The saturation field of the spin-½ XX bond-alternating chain

Each cell n ∈ ℤ has spins aₙ and bₙ of length ½ (ħ = 1), and

H = H₀ − h Sᶻ_total, with H₀ = Σₙ [−(aˣₙbˣₙ + aʸₙbʸₙ) + 0.5 (bˣₙaˣₙ₊₁ + bʸₙaʸₙ₊₁)].

Bracket h_sat, the least h at which the polarized state is a ground state.

Upper bounds are rounded up.

The polarized state has ⟨H₀⟩ = 0 per cell. A magnon (one spin lowered by a step) of momentum k costs an eigenvalue of h + T, where the Hermitian matrix T has

T_aa = 0, T_bb = 0, T_ab = −0.5 + 0.25 e^(−ik).

With u = cos k, det(h + T) = h² + 0.25u − 0.3125. This is (h − 0.25)(h + 0.25) at k = 0 and (h − 0.75)(h + 0.75) at k = π. Over all k, the largest root in h occurs at k = π. Below it a magnon lowers the energy, so h_sat ≥ h₁ = 0.75, where det(h + T) = 0.25(u + 1).

For each spin let ν = ½ − Sᶻ and β = S⁺. Then, summing the quadratic form over sites, H = const + β†(h + T)β. At h = 0.75, with |A|² = A†A, β†(h + T)β = Σₙ [(1/2) |a⁺ₙ − b⁺ₙ|² + (1/4) |b⁺ₙ + a⁺ₙ₊₁|²]. Every part is nonnegative at h₁, so h_sat = h₁ exactly.

For comparison, H is the sum of the translates of

K = −(aˣ₁bˣ₁ + aʸ₁bʸ₁) + (1/2) (bˣ₁aˣ₂ + bʸ₁aʸ₂) − h[(1/2) (aᶻ₁ + aᶻ₂) + bᶻ₁],

whose polarized state lies below all its states with 1, 2 and 3 magnons beyond h ≈ 0.791, 0.456 and 0.000, so h_sat ≤ 0.791. Adding to K the best terms that cancel between translates gives 0.75001.

With coupling g on bˣₙaˣₙ₊₁ + bʸₙaʸₙ₊₁, the cluster a₁…a₃ confirms each h₁ as h_sat to 0.00001:

g | h₁ | reached at
−0.5 | 0.75 | k = 0
0.25 | 0.625 | k = π
0.75 | 0.875 | k = π
1 | 1 | k = π
1.5 | 1.25 | k = π
2 | 1.5 | k = π